Delsarte–Yudin and Cohn–Woo three-point bounds for 6 axes on ℝP³ with the Yukawa repulsion exp(−4r)/r

N = 6 undirected axes in ℝ⁴ act as classical particles. Two at an angle θ have the distance r = sin θ. (As unit quaternions they are orientations of a rigid body, and θ is half the rotation angle.) The energy E sums exp(−4r)/r over all 15 pairs, and E₀ is its minimum.

Bounds are rounded outwards (lower ones down, upper ones up). The percentages that pairs and triples leave or close come from the printed bounds.

Write exp(−4r)/r as f(t), with t = cos²θ. The zonal polynomials of ℝP³ are P₁ = (4t − 1)/3, P₂ = (16t² − 12t + 1)/5, P₃ = (64t³ − 80t² + 24t − 1)/7, P₄ = (256t⁴ − 448t³ + 240t² − 40t + 1)/9, … By the addition theorem, each structure factor S_k = 1 + (1/3) Σ_pairs P_k(t) is a sum of squares. For h = Σ c_k P_k,
E = 18 c₀ − 3 h(1) + Σ_pairs (f − h) + 3 Σ_(k≥1) c_k S_k,
so E₀ ≥ 18 c₀ − 3 h(1) if h ≤ f and c₁, c₂, … ≥ 0.

Where should h touch f? The uniform moments are ⟨t^j⟩ = 1/4, 1/8, … If S₁ to S_m vanished, a particle's 5 partners would have Σ t^j = 6⟨t^j⟩ − 1 = 1/2, −1/4, … up to j = m. Rule m, the Gauss or Radau quadrature for these sums, puts w partners at each root t of a polynomial. As f's derivatives are nonnegative, its Hermite interpolant there is an h ≤ f. Each has c_k ≥ 0, and proves E₀ ≥ 3 Σ w f. The last column is the rule's own 1 + Σ w P_(m+1)(t), which no real configuration can make negative. All entries are calculated from the unrounded t and w.
m | polynomial | t (w) | f(t) | lower bound | S_(m+1)
1 | 10t − 1 | 1/10 (5) | 0.02371 | 0.35558 | 0.96
At m = 2, the rule has a root outside (0, 1). Rule 1 has S₃ = 1.5, S₄ = 0.43, S₅ = 1.4, S₆ = 0.80, S₇ = 0.96, and nothing negative up to k = 12, so by duality those degrees add nothing.

The tangent at t = 0.1 is, to 6 decimals,
h = 0.023705 + 0.063145(t − 0.1)
= 0.017391 + 0.063145t
= 0.033177 + 0.047359 P₁.
Here f − h = (t − 0.1)² f⁽²⁾(ξ)/2 ≥ 0, h(1) = 0.080536 and E₀ ≥ 0.3555.

Rule 1 needs equiangular axes with Σ_z (x·z)(z·y) = (3/2) x·y. Among the 4 triangles on a pair, positive minus negative products of cosines would number (−1/2)/√t = −1.5811, so 1.209 would be positive, which isn't an integer. About one particle, each of its partners would see others at azimuthal cosines 0.24 (×1.209), −0.462 (×2.791), so (from the unrounded values) their structure factors on S² would start 0, 0, 1.85, 0.58, 0.94, 1.93.

For three distinct particles x, y, z let u = x·y, v = x·z, p = y·z − uv and q = (1 − u²)(1 − v²). The zonal polynomials of the azimuths about x become Q₀ = 1, Q₁ = p, Q₂ = (3p² − q)/2, Q₃ = (5p³ − 3pq)/2, Q₄ = (35p⁴ − 30p²q + 3q²)/8, Q₅ = (63p⁵ − 70p³q + 15pq²)/8, … Averaged over triples, for i, j of the parity of k, M_k[i, j] = 4⟨u^i v^j Q_k⟩ + ⟨u^(i+j) (1 − u²)^k⟩ is positive semidefinite, by the same addition theorem, and the Gram determinant requires q ≥ p². A semidefinite program adds this up to total degree D, and interval arithmetic verifies its bound.
D | moments | nearest shells t (w) with w > 0.06, uncertified | lower bound | seconds
8 | 14 | 0.1 (5) | no gain | 0.1
12 | 33 | 0.1 (5) | no gain | 0.1
16 | 63 | 0.1 (5) | no gain | 0.4
20 | 107 | 0.1 (5) | no gain | 2.2

The best of 1000 numerical descents has, numerically, the same distances around every particle. Its pairs lie at t = 0.084 (×12), 0.177 (×3), where f = 0.02271, 0.02928 (at the unrounded t). Its verified energy gives 0.35558 ≤ E₀ ≤ 0.36038. Pairs alone leave 1.3% of the upper bound. Triples close 0% of that at D = 8, 0% at D = 12, 0% at D = 16 and 0% at D = 20, leaving 1.3%.